Electrons at fillings 1/5, 2/5 and 4/7 of the n = 3 Landau level, between two metal gates

Spin-polarized electrons on the infinite plane are confined to the n = 3 Landau level, with ν particles per flux quantum. Lengths are in magnetic lengths ℓ, and energies in e²/ℓ. Metal planes lie at distance 3 on both sides. The pair potential is v(r) = Σⱼ (−1)ʲ/√(r² + 36j²), summed over all integers j, with transform v̂(k) = 2π tanh(3k)/k. The level's form factor is F = 1 − (3/2)x + (3/8)x² − (1/48)x³, with x = k². We bound ε, the least interaction energy per particle less the uniform mean field, in this projected model.

Bounds are rounded outwards: lower ones and their terms down, and upper ones (the trial states' energies) up. Gaps and percentages come from the printed numbers.

The guiding centres Rⱼ have a structure factor s = ⟨|Σⱼ exp(ik·Rⱼ)|²⟩/N ≥ 0, averaged over angles and without the mean density's peak. Write x = k² and [f] = ∫s f exp(−x/2) dx. A particle has on average aₘ = 2ν − 2(−1)ᵐ + [Lₘ] ≥ 0 partners of relative angular momentum m, with Laguerre's Lₘ(x). The statistics make aₘ = 0 for even m. Pairs of holes can't be negative in number either, so aₘ ≥ 8 − 4/ν for odd m. With U = (1 − (3/2)x + (3/8)x² − (1/48)x³)² v̂/(4π), ε = ε₀ + [U]/2, where ε₀ = −½∫U exp(−x/2) dx = −0.26453, rounded down. Since s ≥ 0, any W ≤ U has [W] ≤ [U]. A certificate is a W whose moment the constraints bound from below. Interval arithmetic proves each inequality for all x > 0.

Those are the pair constraints. For three-fermion operators O, ⟨O†O + OO†⟩ ≥ 0 gives matrix conditions on the same unknowns. T2 is for a pair with odd m and a hole with angular momentum j about it, up to some m + j. Its diagonal is aₘ/4 + [ψ] ≥ 1, where ψ = 2(i!/(i + l)!) xˡ Lᵢ⁽ˡ⁾(x)² exp(−x/2), i = min(m, j) and l = |m − j|. T1 is for three particles, up to some total angular momentum, and starts with 3a₁ + a₃ ≥ 16 − 16/(3ν).

ν = 1/5.
W = 0.0674L₀ + 0.0299L₂ + 0.0076L₃ + 0.0327L₄ + 0.0172L₅ + 0.0482L₆ + 0.0101L₇ = 0.2131 − 0.6593x + 1.356x²/2 − 1.6279x³/6 + 1.1952x⁴/24 − 0.5185x⁵/120 + 0.1189x⁶/720 − 0.0101x⁷/5040 ≤ U

x | 0.5 | 0.9 | 2 | 4.1 | 7 | 9.9 | 15
U | 0.0800 | 0.0020 | 0.1571 | 0.0197 | 0.5651 | 1.149 | 7.141
W | 0.0220 | 0.0013 | 0.1048 | 0.0195 | 0.4860 | 1.145 | 5.810

So [W] = 0.2866 − 0.4262ν + 0.0076a₃ + 0.0172a₅ + 0.0101a₇, and ε ≥ −0.26453 + 0.10068 = −0.16385.

ν = 2/5. Use T2 for m = 5 and j = 4, with ψ = (2/5)x(5 − 10x + 5x² − (5/6)x³ + (1/24)x⁴)² exp(−x/2). The optimum with pair constraints alone violates it, with a₅/4 + [ψ] = 0.597.
W = 0.0449L₀ + 0.0277L₂ + 0.0214L₄ + 0.0073L₅ + 0.0404L₆ + 0.005L₇ + 0.0072ψ = 0.1467 − 0.4549x + 0.9401x²/2 − 1.1416x³/6 + 0.8389x⁴/24 − 0.3547x⁵/120 + 0.0754x⁶/720 − 0.005x⁷/5040 + 0.0072ψ ≤ U

x | 0.5 | 0.8 | 2 | 4.7 | 7 | 10.2 | 15
U | 0.0800 | 0.0005 | 0.1571 | 0.0012 | 0.5651 | 1.064 | 7.141
W | 0.0166 | −0.0004 | 0.0683 | 0.0007 | 0.5035 | 1.062 | 7.083

So [W] = 0.2514 − 0.2934ν + 0.0055a₅ + 0.005a₇ + 0.0072(a₅/4 + [ψ] − 1), and ε ≥ −0.26453 + 0.06702 = −0.19751.

ν = 4/7. Use T2 for m = 5 and j = 4, with ψ = (2/5)x(5 − 10x + 5x² − (5/6)x³ + (1/24)x⁴)² exp(−x/2). The optimum with pair constraints alone violates it, with a₅/4 + [ψ] = 0.681.
W = 0.0449L₀ + 0.0276L₂ + 0.0214L₄ + 0.007275L₅ + 0.0404L₆ + 0.0049L₇ + 0.0075ψ = 0.146475 − 0.453875x + 0.93765x²/2 − 1.13785x³/6 + 0.835275x⁴/24 − 0.352575x⁵/120 + 0.0747x⁶/720 − 0.0049x⁷/5040 + 0.0075ψ ≤ U

x | 0.5 | 0.8 | 2 | 4.6 | 7 | 10.2 | 15
U | 0.0800 | 0.0005 | 0.1571 | 0.00001 | 0.5651 | 1.064 | 7.141
W | 0.0167 | −0.0003 | 0.0684 | −0.0003 | 0.5026 | 1.062 | 7.125

So [W] = 0.09465 + 0.0054(a₅ − 1) + 0.0049(a₇ − 1) + 0.0075(a₅/4 + [ψ] − 1), and ε ≥ −0.26453 + 0.04732 = −0.21721.

Upper bounds come from Hartree–Fock states. Uniform occupation gives νε₀, and each density wave adds its direct energy less its exchange. Laughlin's 1/p state has aₘ = 0 for m < p, so its energy is at most the largest that the constraints then allow. One crystal that converged poorly is left out.

State | ν = 1/5 | ν = 2/5 | ν = 4/7
uniform occupation | −0.0529 | −0.1058 | −0.1511
stripes | −0.1234 (period 6.9) | −0.1702 (period 7.1) | −0.1977 (period 7.2)
triangular Wigner crystal | −0.1163 | −0.1485 | −0.1832 (of holes)
triangular crystal of 2-particle bubbles | −0.1379 | −0.1515 | −0.1818 (of holes)
triangular crystal of 3-particle bubbles | −0.1128 | −0.1687 | −0.1941 (of holes)
Laughlin fluid | 0.0046 (1/5) | – | –
triangular crystal of 4-particle bubbles | – | −0.1713 | −0.1977 (of holes)
triangular crystal of 5-particle bubbles | – | −0.1631 | −0.1939 (of holes)
domains of Laughlin's 1/3 and 2/3 | – | −0.0293 | −0.0870

Optimized lower bounds follow, first from the pair constraints up to a given m, and last with one group of them left out.

Constraints | ν = 1/5 | ν = 2/5 | ν = 4/7 | Time
s ≥ 0 alone | −0.2646 | −0.2646 | −0.2646 | –
m ≤ 1 | −0.2646 | −0.2646 | −0.2646 | 0.05 s
m ≤ 3 | −0.2646 | −0.2646 | −0.2646 | 0.05 s
m ≤ 5 | −0.2646 | −0.2646 | −0.2646 | 0.06 s
m ≤ 7 | −0.1637 | −0.1983 | −0.2181 | 0.1 s
m ≤ 11 | −0.1534 | −0.1975 | −0.2177 | 0.1 s
m ≤ 15 | −0.1532 | −0.1975 | −0.2177 | 0.2 s
m ≤ 19 | −0.1531 | −0.1975 | −0.2177 | 0.3 s
pairs and T1 to 15 | −0.1531 | −0.1921 | −0.2114 | 0.4 s
pairs and T2 to 4 | −0.1531 | −0.1974 | −0.2177 | 0.2 s
pairs and T2 to 10 | −0.1529 | −0.1890 | −0.2106 | 0.9 s
pairs and T1 to 15 and T2 to 16 | −0.1523 | −0.1870 | −0.2090 | 1.9 s
m ≤ 19 without the statistics' zeros | −0.1533 | −0.1975 | −0.2177 | –
m ≤ 19 without aₘ ≥ 0 | −0.1809 | −0.2018 | −0.2177 | –
m ≤ 19 without hole pairs | – | – | −0.2197 | –

With gaps relative to the best trial state's gain over uniform occupation:
At ν = 1/5, −0.1523 ≤ ε ≤ −0.1379 (17%); T1 and T2 close 5.3% of the gap that pairs leave.
At ν = 2/5, −0.1870 ≤ ε ≤ −0.1713 (24%); T1 and T2 close 40% of the gap that pairs leave.
At ν = 4/7, −0.2090 ≤ ε ≤ −0.1977 (24%); T1 and T2 close 44% of the gap that pairs leave.

The first amplitudes at the relaxations' optima are uncertified, and 0 means under 0.0005.

m | 1 | 3 | 5 | 7
pseudopotential Vₘ | 0.145 | 0.119 | 0.106 | 0.0776
ν = 1/5: aₘ with pair constraints | 0.67 | 0 | 0 | 0
with T1 and T2 | 0.67 | 0 | 0 | 0
in the best trial state | 1.00 | 0.005 | 0.04 | 0.20
ν = 2/5: aₘ with pair constraints | 2.04 | 0.84 | 0 | 0
with T1 and T2 | 1.77 | 0.99 | 0.55 | 0.31
in the best trial state | 1.82 | 1.04 | 0.90 | 1.04
ν = 4/7: aₘ with pair constraints | 2.50 | 1.98 | 1.00 | 1.00
with T1 and T2 | 2.39 | 1.85 | 1.58 | 1.35
in the best trial state | 2.38 | 1.86 | 1.83 | 1.94